A Lovász matrix for a compass model on a pentagon

Each site has a spin ½ with Pauli matrices X, Y, Z, and a string is a product of these. Enclose the lowest eigenvalue E₀ of
  (a) H = 2X₁X₂ + Z₁Z₅ + Z₂Z₃ + 2X₃X₄ + 2Y₄Y₅
  (b) H = Y₁Y₂ + Z₁Z₅ + X₂X₃ + Z₃Z₄ + X₄X₅
  (c) H = 3Y₁Y₂ + 3Z₁Z₅ + 3X₂X₃ + 2Z₃Z₄ + 2X₄X₅

Bounds are rounded outwards (lower ones down, upper ones up). Percentages come from the rounded numbers as printed.

(a) These terms anticommute:
  X₁X₂ with Z₁Z₅, Z₂Z₃
  Z₁Z₅ with Y₄Y₅
  Z₂Z₃ with X₃X₄
  X₃X₄ with Y₄Y₅
On any set of mutually anticommuting strings P, Σ⟨P⟩² ≤ 1, because the operator Σ⟨P⟩P has the mean Σ⟨P⟩² and squares to that same number. These inequalities can be added with weights. The weighted sets
  1 × {X₁X₂, Z₂Z₃}
  1 × {X₁X₂, Z₁Z₅}
  2 × {X₃X₄, Y₄Y₅}
add up to 2⟨X₁X₂⟩² + ⟨Z₁Z₅⟩² + ⟨Z₂Z₃⟩² + 2⟨X₃X₄⟩² + 2⟨Y₄Y₅⟩² ≤ 4. By Cauchy–Schwarz, with each squared coupling divided by its coefficient in that sum,
  ⟨H⟩² ≤ 4·(4/2 + 1 + 1 + 4/2 + 4/2) = 32,
so E₀ ≥ −4√2 ≥ −5.6569.

The strings Z₁Z₅, Y₄Y₅, X₃X₄, Z₂Z₃, X₁X₂ form an odd cycle in which only neighbours anticommute, so such sets need not be optimal. Write H = Σ hₖPₖ, in the order of H's terms. For a real symmetric N ⪰ 0, the operator Σ NₖₗPₖPₗ is a sum of squares, and the entries of anticommuting pairs drop out of it. With Nₖₗ = −5hₖhₗ for commuting pairs, take N =
  [26, 7, 7, −20, −20]
  [7, 9, −5, −10, −1]
  [7, −5, 9, −1, −10]
  [−20, −10, −1, 19, 13]
  [−20, −1, −10, 13, 19]
It is positive semidefinite, since
  xᵀNx = (1/9)(7x₁ + 9x₂ − 5x₃ − 10x₄ − x₅)² + (1/504)(98x₁ + 56x₃ − 59x₄ − 95x₅)² + (3/8)(2x₁ − x₄ − x₅)² + (1/476)(17x₄ + 11x₅)² + (6/17)x₅².
All cross terms cancel in 5H² + Σ NₖₗPₖPₗ = 5·14 + 82. So H² ≤ 152/5 and E₀ ≥ −5.5137.

For an upper bound, take these blocks side by side (unnormalized, with Z = 1 on ↑):
  5|↑↑⟩ − 3|↓↓⟩ on sites 1 and 2, with ⟨Z₁⟩ = ⟨Z₂⟩ = 8/17, ⟨X₁X₂⟩ = −15/17
  |↑↑↓⟩ − 4|↑↓↓⟩ − |↓↑↑⟩ + 7|↓↑↓⟩ − 4|↓↓↑⟩ − 2|↓↓↓⟩ on sites 3, 4 and 5, with ⟨Z₃⟩ = ⟨Z₅⟩ = −53/87, ⟨X₃X₄⟩ = ⟨Y₄Y₅⟩ = −20/29
A term's mean is the product of its parts' means in the blocks. This gives ⟨H⟩ = 2·(−15/17) + (8/17)·(−53/87) + (8/17)·(−53/87) + 2·(−20/29) + 2·(−20/29) = −7538/1479 ≤ −5.0966.

Hence −5.5137 ≤ E₀ ≤ −5.0966, a gap of 8.2% of the trial energy's depth below the spectrum's mean (at 0). Numerically (uncertified) E₀ ≈ −5.1775, so the lower bound has 81% of the slack.

(b) These terms anticommute:
  Y₁Y₂ with Z₁Z₅, X₂X₃
  Z₁Z₅ with X₄X₅
  X₂X₃ with Z₃Z₄
  Z₃Z₄ with X₄X₅
The weighted sets
  1 × {Y₁Y₂, X₂X₃}
  1 × {X₂X₃, Z₃Z₄}
  1 × {Z₃Z₄, X₄X₅}
  1 × {Y₁Y₂, Z₁Z₅}
  1 × {Z₁Z₅, X₄X₅}
add up to 2⟨Y₁Y₂⟩² + 2⟨Z₁Z₅⟩² + 2⟨X₂X₃⟩² + 2⟨Z₃Z₄⟩² + 2⟨X₄X₅⟩² ≤ 5. By Cauchy–Schwarz,
  ⟨H⟩² ≤ 5·(1/2 + 1/2 + 1/2 + 1/2 + 1/2) = 25/2,
so E₀ ≥ −5√2/2 ≥ −3.5356.

The strings Z₁Z₅, X₄X₅, Z₃Z₄, X₂X₃, Y₁Y₂ form an odd cycle in which only neighbours anticommute, so such sets need not be optimal. With Nₖₗ = −4hₖhₗ for commuting pairs, take N =
  [5, 1, 2, −4, −4]
  [1, 5, −4, −4, 2]
  [2, −4, 5, 1, −4]
  [−4, −4, 1, 6, 1]
  [−4, 2, −4, 1, 5]
It is positive semidefinite, since
  xᵀNx = (1/5)(5x₁ + x₂ + 2x₃ − 4x₄ − 4x₅)² + (1/45)(14x₂ − 12x₃ − 11x₄ + 9x₅)² + (1/9)(2x₂ − 3x₃ + x₄)².
All cross terms cancel in 4H² + Σ NₖₗPₖPₗ = 4·5 + 26. So H² ≤ 23/2 and E₀ ≥ −√46/2 ≥ −3.3912.

For an upper bound, take these blocks side by side:
  3|↑↑⟩ + 3|↑↓⟩ − |↓↑⟩ + |↓↓⟩ on sites 1 and 2, with ⟨Z₁⟩ = ⟨X₂⟩ = 4/5, ⟨Y₁Y₂⟩ = −3/5
  2|↑↑↑⟩ − 6|↑↓↓⟩ − 2|↓↑↑⟩ − |↓↑↓⟩ + 3|↓↓↓⟩ on sites 3, 4 and 5, with ⟨X₃⟩ = −22/27, ⟨Z₅⟩ = −19/27, ⟨Z₃Z₄⟩ = −14/27, ⟨X₄X₅⟩ = −2/3
This gives ⟨H⟩ = −3/5 + (4/5)·(−19/27) + (4/5)·(−22/27) − 14/27 − 2/3 = −3.

Hence −3.3912 ≤ E₀ ≤ −3, a gap of 13% of the trial energy's depth below the spectrum's mean (at 0). Numerically E₀ ≈ −3.0777, so the lower bound has 80% of the slack.

(c) The weighted sets
  3 × {Y₁Y₂, X₂X₃}
  3 × {X₂X₃, Z₃Z₄}
  1 × {Z₃Z₄, X₄X₅}
  3 × {Y₁Y₂, Z₁Z₅}
  3 × {Z₁Z₅, X₄X₅}
add up to 6⟨Y₁Y₂⟩² + 6⟨Z₁Z₅⟩² + 6⟨X₂X₃⟩² + 4⟨Z₃Z₄⟩² + 4⟨X₄X₅⟩² ≤ 13. By Cauchy–Schwarz,
  ⟨H⟩² ≤ 13·(9/6 + 9/6 + 9/6 + 4/4 + 4/4) = 169/2,
so E₀ ≥ −13√2/2 ≥ −9.1924.

With Nₖₗ = −hₖhₗ for commuting pairs, take N =
  [8, 2, 2, −6, −6]
  [2, 10, −9, −6, 3]
  [2, −9, 10, 3, −6]
  [−6, −6, 3, 7, 2]
  [−6, 3, −6, 2, 7]
It is positive semidefinite, since
  xᵀNx = (1/2)(4x₁ + x₂ + x₃ − 3x₄ − 3x₅)² + (1/10)(−9x₂ + 9x₃ + 5x₄ − 5x₅)² + (7/5)(x₂ − x₃)².
All cross terms cancel in H² + Σ NₖₗPₖPₗ = 35 + 42. So H² ≤ 77 and E₀ ≥ −√77 ≥ −8.7750.

For an upper bound, take these blocks side by side:
  6|↑↑↑⟩ − 3|↑↓↓⟩ + 2|↓↓↑⟩ on sites 1, 2 and 3, with ⟨Z₁⟩ = 41/49, ⟨Z₃⟩ = 31/49, ⟨Y₁Y₂⟩ = −24/49, ⟨X₂X₃⟩ = −36/49
  |↑↑⟩ − 4|↓↓⟩ on sites 4 and 5, with ⟨Z₄⟩ = ⟨Z₅⟩ = −15/17, ⟨X₄X₅⟩ = −8/17
This gives ⟨H⟩ = 3·(−24/49) + 3·(41/49)·(−15/17) + 3·(−36/49) + 2·(31/49)·(−15/17) + 2·(−8/17) = −6619/833 ≤ −7.9459.

Hence −8.7750 ≤ E₀ ≤ −7.9459, a gap of 10% of the trial energy's depth below the spectrum's mean (at 0). Numerically E₀ ≈ −8.0623, so the lower bound has 86% of the slack.